Glauber dynamics of the Ising ferromagnet in a field on the cubic lattice with a site on every edge

Every site of the cubic lattice with a site on every edge (each corner site has 6 neighbours; each edge site has 2 neighbours) has a spin + or −. A configuration's weight has a factor 5/3 per bond with equal spins and 5 per +. At rate 1 each site is redrawn given the rest. Bound the generator's least nonzero decay rate Δ, for all large periodic systems whose sides are multiples of 6 cells.

All bounds and ranges are rounded outwards (lower limits down, upper ones up). The percentage width comes from the printed bounds.

Dobrushin's bound. A one-site difference between two coupled copies heals at rate 1. It spreads to a neighbour no faster than its influence, the total variation by which it changes that neighbour's law. So Δ ≥ 1 − Σ influence. Throughout, outside neighbours are treated as independent, even if shared or adjacent, which only adds cases. A site's law, as one neighbour (the partner) changes, with one row for each value of its odds:
other neighbours | odds +:− without the partner | P(+) if the partner is +, − | influence (decimals rounded up)
corner site:
+++++ | 15625:243 | 78125/78854, 3125/3206 | 0.0161
++++− | 625:27 | 3125/3206, 125/134 | 0.0419
+++−− | 25:3 | 125/134, 5/6 | 20/201
++−−− | 3:1 | 5/6, 9/14 | 4/21
+−−−− | 27:25 | 9/14, 81/206 | 180/721
−−−−− | 243:625 | 81/206, 729/3854 | 0.2041
edge site:
+ | 25:3 | 125/134, 5/6 | 20/201
− | 3:1 | 5/6, 9/14 | 4/21
Here weighting corner and edge sites 3:2 multiplies each term by the neighbour's weight over the site's, and 1 − max(4·4/21, 3·180/721) gives Δ ≥ 5/21.

Pairs. Minus the generator is a sum H of projectors hₓ = 1 − (conditional average over site x), which commute unless adjacent, so H² ≥ H + Σ{h,h′} over bonds. Also {h,h′} ≥ −c(th + h′/t) for any t > 0, with c the two sites' maximal correlation given the rest. The largest distinct values:
their odds without each other | joint weights | c²
25:3, 3:1 | [[125,25], [9,5]] | 400²/(150·14·134·30) = 80/4221
3:1, 3:1 | [[45,9], [9,5]] | 144²/(54·14·54·14) = 16/441
27:25, 25:3 | [[1125,81], [625,125]] | 90000²/(1206·750·1750·206) = 0.02484
27:25, 3:1 | [[405,81], [225,125]] | 32400²/(486·350·630·206) = 0.04755
243:625, 25:3 | [[10125,729], [15625,3125]] | 0.02030
243:625, 3:1 | [[3645,729], [5625,3125]] | 0.03887
So c ≤ 0.2181. Then weighting corner and edge sites 7:4 multiplies each term by the neighbour's weight over the site's, and 1 − max((24/7)·0.2181, (7/2)·0.2181) gives Δ ≥ 0.236.

The coefficient of h may depend on the other sites, which h leaves alone. An exact check shows {h,h′} + ah + a′h′ ≥ 0 with these a, listed by the site's odds without its partner, for partner +, −:
corner site: 15625:243 → 0.07, −0.08; 625:27 → 0.1, −0.09; 25:3 → 0.15, −0.09; 3:1 → 0.22, −0.07; 27:25 → 0.34, 0; 243:625 → 0.42, 0.07
edge site: 25:3 → 0.2, 0.03; 3:1 → 0.36, 0.2
Over its bonds, a site's a add up, for example, to −0.08 + 5·0.1 = 0.42 amid +++++− (corner); −2·0.09 + 4·0.15 = 0.42 amid ++++−− (corner); −3·0.09 + 3·0.22 = 0.39 amid +++−−− (corner); −4·0.07 + 2·0.34 = 0.4 amid ++−−−− (corner); 2·0.2 = 0.4 amid ++ (edge); 0.03 + 0.36 = 0.39 amid +− (edge); 2·0.2 = 0.4 amid −− (edge). The largest possible sum is 0.42, so Δ ≥ 0.58.

Clusters. A semidefinite program shares the products in H² among the bonds and the connected sets of k sites, so that each set's Σb{h,h′} + Σah is ≥ 0 for every boundary. Then Δ ≥ 1 − Σa, summed over the sets that contain a site.
k | shapes | boundary cases | Δ ≥ (each a constant) | Δ ≥ (each a depends on the neighbours) | unknowns in the latter | seconds
2 | 1 | 12 | 0.244 | 0.619 | 16 | 0.02
3 | 2 | 48 | 0.358 | 0.703 | 54 | 0.09
4 | 2 | 88 | 0.360 | 0.735 | 84 | 0.7
5 | 4 | 259 | 0.403 | 0.765 | 158 | 11
Without the positive products of non-neighbours, k = 5 gives 0.662.

Upper bound. Δ ≤ ⟨H²⟩/⟨H⟩ for any test function. Take Σεₓuₓ, with u = 1, −1 on +, − and ε of one sign, of size 3:1 on corner and edge sites. With dₓ = hₓuₓ, the ratio is 1 + 2Σ_bonds Re(ε*ε′)⟨dd′⟩/Σ_sites |ε|²⟨d²⟩. Each average lies between its extremes over all boundary conditions of a surrounding patch:
patch | ⟨d²⟩ corner | ⟨d²⟩ edge | ⟨dd′⟩ | Δ ≤
8 sites (0.01 s) | 0.069 to 0.144 | 0.259 to 0.459 | −0.0229 to −0.0069 | 0.908
10 sites (0.01 s) | 0.069 to 0.132 | 0.26 to 0.347 | −0.0174 to −0.007 | 0.887
14 sites (0.02 s) | 0.069 to 0.113 | 0.261 to 0.273 | −0.0132 to −0.007 | 0.863
20 sites (0.5 s) | 0.07 to 0.102 | 0.261 to 0.27 | −0.011 to −0.007 | 0.855
Per cell, the last is 1 + (−36·0.007)/(9·0.102 + 3·0.27). So 0.765 ≤ Δ ≤ 0.855, a width of 11% of the upper bound.